Beyond T2 with three-electron density matrices: ethynylphosphaethyne (HCCCP), (8e, 8o)

The model geometry is linear, with these bond lengths in Å: C1–P 1.56; C1–C2 1.37; C2–C3 1.22; C3–H 1.07. H is the Coulomb Hamiltonian of 8 electrons in the 8 natural orbitals of a ¹A₁ CASSCF/def2-SVP solution, with 13 inner orbitals (9 a₁, 2 b₁, 2 b₂) kept full. This finite model is defined by its integrals in double precision, and its lower bounds say nothing about the continuum.

Orbitals (C2v labels; main atomic weights):
1 (a₁): σ(C1–C2); C2 2p 36%, C1 2p 29%, C1 2s 19%
2 (a₁): σ(C1–P); P 3p 45%, C1 2s 29%
3 (b₁), 4 (b₂): π(C1–P); C1 2p 49%, P 3p 48%
5 (b₁), 6 (b₂): π*(C1–P); P 3p 49%, C1 2p 46%
7 (a₁): σ*(C1–P); P 3p 40%, C1 2s 38%
8 (a₁): σ*(C1–C2); C1 2p 35%, C2 2s 30%, C2 2p 17%

The determinant Φ with occupations |22220000⟩ lies at −454.6065 hartree. E is H's lowest singlet eigenvalue, in millihartree (mEh) from there, and −E will be called the correlation energy. How much of the gap that the two-electron conditions leave do the four three-electron conditions close, and which of them matter?

Energy bounds are rounded outwards (lower ones down, upper ones up). The gaps and percentages that follow come from the printed numbers, except the last sentence's shares, which are rounded to add up to 100%.

⟨H⟩ is linear in the one- and two-electron density matrices (the moments), so its minimum under conditions that every state obeys is a lower bound, here certified in interval arithmetic. The minimizing moments are called the optimum. With annihilators a, occupations n = a†a and their total N, ⟨B†B⟩ ≥ 0 for any linear combination B of monomials aa (D), a†a† (Q) or a†a (G). For aaa (T1) or a†aa (T2), the three-electron terms cancel in ⟨B†B + BB†⟩ ≥ 0. The moments are spin-invariant, and obey the sum rules ⟨X(N − 8)⟩ = ⟨XS_z⟩ = 0 for X = 1 or a†a.

Full CI (492 ¹A₁ functions) gives a state Ψ with the leading weights |22220000⟩ 0.913, |22111100⟩ 0.020, |22022000⟩ 0.018, |22200200⟩ 0.018, |21121010⟩ 0.0071, |21210110⟩ 0.0071. Ψ proves E ≤ −118.9025 and is numerically exact, so a lower bound's gap to that is its own slack. With two-electron moments alone:
conditions | E ≥ | gap | gap over −E | seconds
DQG | −132.14 | 13.2375 | 11% | 0.4
DQG+T1 | −123.78 | 4.8775 | 4.1% | 0.8
DQG+T1+T2 | −119.764 | 0.8615 | 0.72% | 3.6

T1 and T2 each ask only that a sum of two squares be positive. With three-electron moments as further unknowns, each square can be held positive alone: ⟨B†B⟩ ≥ 0 for B of type aaa (D3) and a†a†a† (Q3), which add up to T1, and a†aa (E3) and a†a†a (F3), which add up to T2. The sum rules, now also with X = a†a†aa, tie the 56 electron triples to the 28 pairs. The unknowns grow from 352 to 4,488, and the new conditions are matrices of these sizes, by spatial symmetry.
operators | a₁ | a₂ | b₁ | b₂
D3, Q3, spin 1/2 | 52 | 32 | 42 | 42
D3, Q3, spin 3/2 | 12 | 16 | 14 | 14
E3, F3, spin 1/2 | 160 | 96 | 128 | 128
E3, F3, spin 3/2 | 64 | 48 | 56 | 56

Each line below adds some of them to DQG+T1+T2. An eigenvalue is the least value of a condition's mean square over B with coefficients of norm 1, and the last column has those below −10⁻⁵ of the conditions left out, at the optimum found. That optimum is uncertified. Its three-electron moments do not enter ⟨H⟩ and need not be unique, so one violated inequality can sometimes be mended at no cost, even where the whole condition cannot.
added | E ≥ | gap over −E | share of the DQG+T1+T2 gap closed | seconds | eigenvalues
D3 and Q3 | −119.764 | 0.72% | 0% | 109 | E3 −0.0083, F3 −0.0088
E3 | −119.0579 | 0.13% | 82% | 116 | Q3 −0.00048, F3 −0.00071
F3 | −119.0529 | 0.13% | 83% | 119 | D3 −0.00038, Q3 −0.00002, E3 −0.00055
E3 and F3 | −118.9582 | 0.047% | 94% | 139 | Q3 −0.00001
all four | −118.9576 | 0.046% | 94% | 147 | –

With D3 and Q3, the optimum violates F3, for example on orbitals 3, 4 [π(C1–P)] and 7 [σ*(C1–P)]. For B = a†₃↑a†₄↑a₇↓, B†B = (1−n₃↑)(1−n₄↑)n₇↓ = n₇↓ − n₃↑n₇↓ − n₄↑n₇↓ + n₃↑n₄↑n₇↓ has the mean 0.00054 in Ψ, but −0.00007 in that optimum. T2 lets this pass, because the optimum's ⟨BB†⟩ is about 0.92, which makes up for it. Imposing this inequality alone gains next to nothing.

With E3, the optimum violates F3, for example on orbitals 1 [σ(C1–C2)], 2 [σ(C1–P)], 7 [σ*(C1–P)] and 8 [σ*(C1–C2)]. Take B₁ = a†₇↑a†₈↑a₂↓, B₂ = a†₁↑a†₂↑a₁↓ and B₃ = a†₁↑a†₂↑a₂↓.
rounded mean of | Ψ | optimum
B₁†B₁ = n₂↓(1−n₇↑)(1−n₈↑) = n₂↓ − n₂↓n₇↑ − n₂↓n₈↑ + n₂↓n₇↑n₈↑ | 0.974025 | 0.973898
B₂†B₂ = (1−n₁↑)n₁↓(1−n₂↑) | 0.000217 | 0.000289
B₃†B₃ = (1−n₁↑)(1−n₂↑)n₂↓ | 0.000242 | 0.000179
B₁†B₂ = a†₂↓a₈↑a₇↑a†₁↑a†₂↑a₁↓ = a†₁↑a†₂↑a†₂↓a₈↑a₇↑a₁↓ | −0.000053 | −0.000068
B₁†B₃ = n₂↓a†₁↑a†₂↑a₈↑a₇↑ | −0.013320 | −0.013380
B₂†B₃ = (1−n₁↑)(1−n₂↑)a†₁↓a₂↓ | 0.000003 | 0.000090
For B = B₁ − 16B₂ + 58B₃, the last column gives ⟨B†B⟩ = 0.973898 + 256×0.000289 + 3364×0.000179 + 32×0.000068 − 116×0.013380 − 1856×0.000090 = −0.066906, against 0.294673 in Ψ. T2 lets this pass, because the optimum's ⟨BB†⟩ is about 28, which makes up for it. Imposing this 3×3 block alone gains next to nothing.

With F3, the optimum violates E3, for example on orbitals 1 [σ(C1–C2)], 2 [σ(C1–P)], 5 [π*(C1–P)], 7 [σ*(C1–P)] and 8 [σ*(C1–C2)]. Take B₁ = a†₅↓a₂↑a₁↑, B₂ = a†₂↓a₅↑a₂↑, B₃ = a†₇↓a₇↑a₅↑ and B₄ = a†₅↓a₈↑a₇↑.
rounded mean of | Ψ | optimum
B₁†B₁ = n₁↑n₂↑(1−n₅↓) = n₁↑n₂↑ − n₁↑n₂↑n₅↓ | 0.949624 | 0.949391
B₂†B₂ = n₂↑(1−n₂↓)n₅↑ | 0.003116 | 0.003151
B₃†B₃ = n₅↑n₇↑(1−n₇↓) | 0.001185 | 0.001235
B₄†B₄ = (1−n₅↓)n₇↑n₈↑ | 0.000218 | 0.000202
B₁†B₂ = n₂↑a†₁↑a†₂↓a₅↓a₅↑ | −0.009390 | −0.009465
B₁†B₃ = a†₁↑a†₂↑a₅↓a†₇↓a₇↑a₅↑ = a†₁↑a†₂↑a†₇↓a₇↑a₅↓a₅↑ | 0.000025 | 0.000002
B₁†B₄ = (1−n₅↓)a†₁↑a†₂↑a₈↑a₇↑ | −0.012760 | −0.012823
B₂†B₃ = −n₅↑a†₂↑a†₇↓a₇↑a₂↓ | 0.001706 | 0.001722
B₂†B₄ = a†₂↑a†₅↑a₂↓a†₅↓a₈↑a₇↑ = −a†₂↑a†₅↑a†₅↓a₈↑a₇↑a₂↓ | 0.000118 | 0.000118
B₃†B₄ = −n₇↑a†₅↑a†₅↓a₈↑a₇↓ | −0.000005 | 0.000105
For B = B₁ + 12B₂ − 21B₃ + 55B₄, the last column gives ⟨B†B⟩ = 0.949391 + 144×0.003151 + 441×0.001235 + 3025×0.000202 − 24×0.009465 − 42×0.000002 − 110×0.012823 − 504×0.001722 + 1320×0.000118 − 2310×0.000105 = −0.033632, against 0.257839 in Ψ. T2 lets this pass, because the optimum's ⟨BB†⟩ is about 98, which makes up for it. Imposing this 4×4 block alone gains next to nothing.

The optima can be compared with Ψ. In this selection, n with no arrow counts both spins, and S is an orbital's spin.
rounded mean of | Ψ | all four | DQG+T1+T2 | DQG
n₁ | 1.987 | 1.987 | 1.987 | 1.982
n₂ | 1.975 | 1.975 | 1.975 | 1.971
n₃, n₄ | 1.928 | 1.928 | 1.926 | 1.919
n₅, n₆ | 0.073 | 0.073 | 0.075 | 0.082
n₇ | 0.025 | 0.025 | 0.025 | 0.029
n₈ | 0.012 | 0.012 | 0.012 | 0.016
a†₅↑a†₅↓a₃↓a₃↑ | −0.137 | −0.137 | −0.138 | −0.140
a†₈↑a†₈↓a₁↓a₁↑ | −0.057 | −0.057 | −0.057 | −0.070
a†₇↑a†₇↓a₂↓a₂↑ | −0.049 | −0.049 | −0.049 | −0.046
S₃·S₅ | −0.016 | −0.016 | −0.016 | −0.016
S₃·S₄ | −0.009 | −0.009 | −0.010 | −0.016

So −118.9576 ≤ E ≤ −118.9025. The three-electron conditions divide the gap by about 0.8615/0.0551 = 16, for 41 times the run time. What is left is the sum of the certificate's squares in Ψ. In the one found, before rounding, F3 holds 51%, E3 holds 47% and the others 2%.